Effective mass along ∇x from the ground state's density, in a monoclinic lattice with space group P2

In the infinite continuum, H = −∇² + (∇²√ρ)/√ρ has ground state √ρ, where

ρ = 1 + 0.15 C₁ + 0.08 C₂ + 0.25 C₃ − 0.2 C₄
C₁ = cos y
C₂ = sin y
C₃ = cos z
C₄ = cos x cos y

The coordinates are the phases of the reciprocal basis vectors, in which ∇² = ∂x² + 0.5∂x∂z + 1.25∂y² + 1.5∂z². For small k along ∇x the lowest band is φ|k|². Bound φ = m/m*, which is also a mean-field condensate's superfluid fraction at this density.

Bounds are rounded outwards (lower ones down, upper ones up). Percentages come from the printed numbers.

For periodic u, the state √ρ exp(iκ(x + u)) has energy κ²J, where J = ⟨ρ|∇(x + u)|²⟩ is a mean over the cell. The best u is exact to order κ², so φ = min J. Subdividing the cell proves 0.39 ≤ ρ ≤ 1.61, so φ ≥ 0.39. By Cauchy–Schwarz, any conserved current also gives a lower bound. A uniform one gives φ ≥ 1/⟨1/ρ⟩ ≥ 0.93. At fixed x, ρ averages to 1, so no u(x) improves on φ ≤ 1.

Any u has a residual r = ∇·ρ∇(x + u), and correcting it would lower J by exactly ⟨r (−∇·ρ∇)⁻¹ r⟩. Replacing ρ there by its extremes puts the minimum between J − R/0.39 and J − R/1.61, where R = ⟨r (−∇²)⁻¹ r⟩. These twelve waves are needed, with −∇²f = tf:

wave | t | mean square
f₁ = sin z | 1.5 | 1/2
f₂ = sin x cos y | 2.25 | 1/4
f₃ = sin x | 1 | 1/2
f₄ = sin y sin z | 2.75 | 1/4
f₅ = cos y sin z | 2.75 | 1/4
f₆ = sin(x − z) cos y | 3.25 | 1/4
f₇ = sin 2x | 4 | 1/2
f₈ = sin(x + z) cos y | 4.25 | 1/4
f₉ = sin x sin 2y | 6 | 1/4
f₁₀ = sin x cos 2y | 6 | 1/4
f₁₁ = sin 2z | 6 | 1/2
f₁₂ = sin 2x cos 2y | 9 | 1/4

∇x·∇C₁ = 0, ∇x·∇C₂ = 0, ∇x·∇C₃ = −0.25 f₁ and ∇x·∇C₄ = −f₂. So u = 0 has r = −0.0625 f₁ + 0.2 f₂ and R = 0.0625²×(1/2)/1.5 + 0.2²×(1/4)/2.25 ≈ 0.005747, giving 0.9852 ≤ φ ≤ 0.9965. Next vary u in f₁ and f₂.

−∇·(C₁∇f₁) = (3/2) f₅
−∇·(C₂∇f₁) = (3/2) f₄
−∇·(C₃∇f₁) = (3/2) f₁₁
−∇·(C₄∇f₁) = −(5/8) f₆ + (7/8) f₈
−∇·(C₁∇f₂) = (1/2) f₃ + (7/4) f₁₀
−∇·(C₂∇f₂) = (7/4) f₉
−∇·(C₃∇f₂) = f₆ + (5/4) f₈
−∇·(C₄∇f₂) = (1/2) f₇ + (9/8) f₁₂

With coefficients c₁ and c₂, J = 1 + 0.0625 c₁ − 0.1 c₂ + 0.75 c₁² + 0.5625 c₂². Near its minimum, u = −0.042 f₁ + 0.089 f₂ has J ≈ 0.994254 and
r = 0.0005 f₁ − 0.00025 f₂ − 0.006675 f₃ + 0.00504 f₄ + 0.00945 f₅ − 0.017 f₆ + 0.0089 f₇ − 0.0351625 f₈ − 0.01246 f₉ − 0.0233625 f₁₀ + 0.01575 f₁₁ + 0.020025 f₁₂.
Then R ≈ 0.000199 (its largest parts being 37% from f₈, 11% from f₁₀ and 11% from f₃), so 0.99374 ≤ φ ≤ 0.99414. The best u has the symmetry of ∇x·∇ρ, and all such waves up to a cutoff give:

symmetrized waves in u | J ≤ | φ ≥ | φ ≤ | width/(1 − φ) | time
5 with t ≤ 2.25 | 0.99424 | 0.99377 | 0.99413 | 6.0% | 0.9 ms
11 with t ≤ 4 | 0.99419 | 0.99383 | 0.99411 | 4.7% | 5 ms
25 with t ≤ 6.5 | 0.994057 | 0.994007 | 0.994045 | 0.64% | 1 ms
57 with t ≤ 11.5 | 0.9940362 | 0.9940321 | 0.9940352 | 0.052% | 1 ms
133 with t ≤ 19.25 | 0.99403436 | 0.99403412 | 0.99403431 | 0.0032% | 7 ms

So 1.00600149 ≤ m*/m ≤ 1.00600169. Second order in ρ − 1 gives 1 − 0.005747, which is provably too high, by about 3.7% of 1 − φ. Along ∇y, φ lies in [0.97922, 0.97923], so that direction is heavier. Along ∇z, φ lies in [0.96760, 0.96761], so that direction is heavier.

Changing the modulation gives:

ρ | second order | certified φ
1 + 0.075 C₁ + 0.04 C₂ + 0.125 C₃ − 0.1 C₄ | 0.99856 | [0.99855, 0.99856]
1 + 0.08 C₂ + 0.25 C₃ − 0.2 C₄ | 0.99425 | [0.99409, 0.99410]
1 + 0.15 C₁ + 0.25 C₃ − 0.2 C₄ | 0.99425 | [0.99404, 0.99405]
1 + 0.15 C₁ + 0.08 C₂ − 0.2 C₄ | 0.99556 | [0.99548, 0.99549]
1 + 0.15 C₁ + 0.08 C₂ + 0.25 C₃ | 0.99870 | [0.99866, 0.99867]